Young-diagram inequalities for the SU(3) chain of linked three-pointed stars

For each n ∈ ℤ, the sites aₙ, bₙ, cₙ and dₙ have three states (colours), P swaps two sites, and

H = Σₙ [P(aₙ, bₙ) + P(bₙ, cₙ) + P(bₙ, dₙ) − P(dₙ, aₙ₊₁)].

Bound the ground-state energy per cell, e, in exact rationals.

Bounds and percentage ranges are rounded outwards (lower ends down, upper ends up), but values after ≈ are rounded to the nearest. The gap and percentages come from the printed bounds.

Averaged over n, let x = ⟨P(aₙ, bₙ) + P(bₙ, dₙ)⟩/2, y = ⟨P(bₙ, cₙ)⟩ and z = ⟨P(dₙ, aₙ₊₁)⟩, so that e = 2x + y − z. A block here is two groups of sites, with one coupling inside each and one between them. The sum P(A) of all swaps in a group equals Σ(column − row) over the boxes of its Young diagram, which has at most three rows and is written by row lengths. The swaps across are P(A; B) = P(A ∪ B) − P(A) − P(B), and α⊗β → γ gives the diagrams of A, B and A ∪ B. A block's lowest level, averaged over its images under the lattice's symmetries, is a linear inequality on the means, and a linear program combines these.

Single bonds give x ≥ −1, y ≥ −1 and z ≤ 1, so e ≥ −2 − 1 − 1 = −4. Such blocks of three gain nothing in x, y and z alone.

Blocks of four sites:
- P(a₁, c₁, d₁; b₁) is least for [21]⊗[1] → [211], at −2 − 0 = −2, so 2x + y ≥ −2 (the last optimum had −3).
Then e = (2x + y) − z ≥ −2 − 1 = −3. An optimal point is x = −1, y = 0, z = 1. Such blocks of five or six gain nothing in x, y and z alone.

All two-group blocks of up to six among seven consecutive sites (ordered a₁, b₁, c₁, d₁, a₂, …), with 16 unknowns, stay at −3.

From above, take products of antisymmetrized blocks. A swap is −1 inside one, and between blocks its mean is the chance of equal colours. Periods of 1, 2 and 3 cells were searched.
- Single sites, repeated every cell: give colour 1 to a₁, c₁, d₁ and colour 2 to b₁. Then x = 0, y = 0 and z = 1, so e ≤ −1.
- Pairs, repeated every cell: antisymmetrize b₁c₁ in colours {1, 2}; give colour 3 to a₁, d₁. Then x = 0, y = −1 and z = 1, so e ≤ −2.
- Up to three sites, repeated every two cells: antisymmetrize b₁c₁d₁ in a singlet and a₂b₂c₂ in a singlet; give colour 1 to a₁, d₂. Then x = (2×1/3 − 2×1)/4 = −1/3, y = −1 and z = (1/3 + 1)/2 = 2/3, so e ≤ −7/3 ≈ −2.3333.

Numerically, weighted clusters of 9 sites certify e ≥ −2.820 (0.6 s for the best cluster tried), and a matrix-product state of bond dimension 32 certifies e ≤ −2.782 (3 s). The gap between the rational bounds −3 and −7/3 is 2/3, about 19% of the best upper bound's depth below the infinite-temperature energy of 2/3. By the numerical bounds, the rational lower bound's own error is 27 to 33% of that gap.

The matrix-product state has x = −0.466, y = −0.977 and z = 0.874 (uncertified). Its excess over −3 is the sum of each inequality's slack times its multiplier:

inequality | slack | multiplier | product
2x + y ≥ −2 | 0.091 | 1 | 0.091
z ≤ 1 | 0.126 | 1 | 0.126

These products, from the rounded means, add up to 0.217.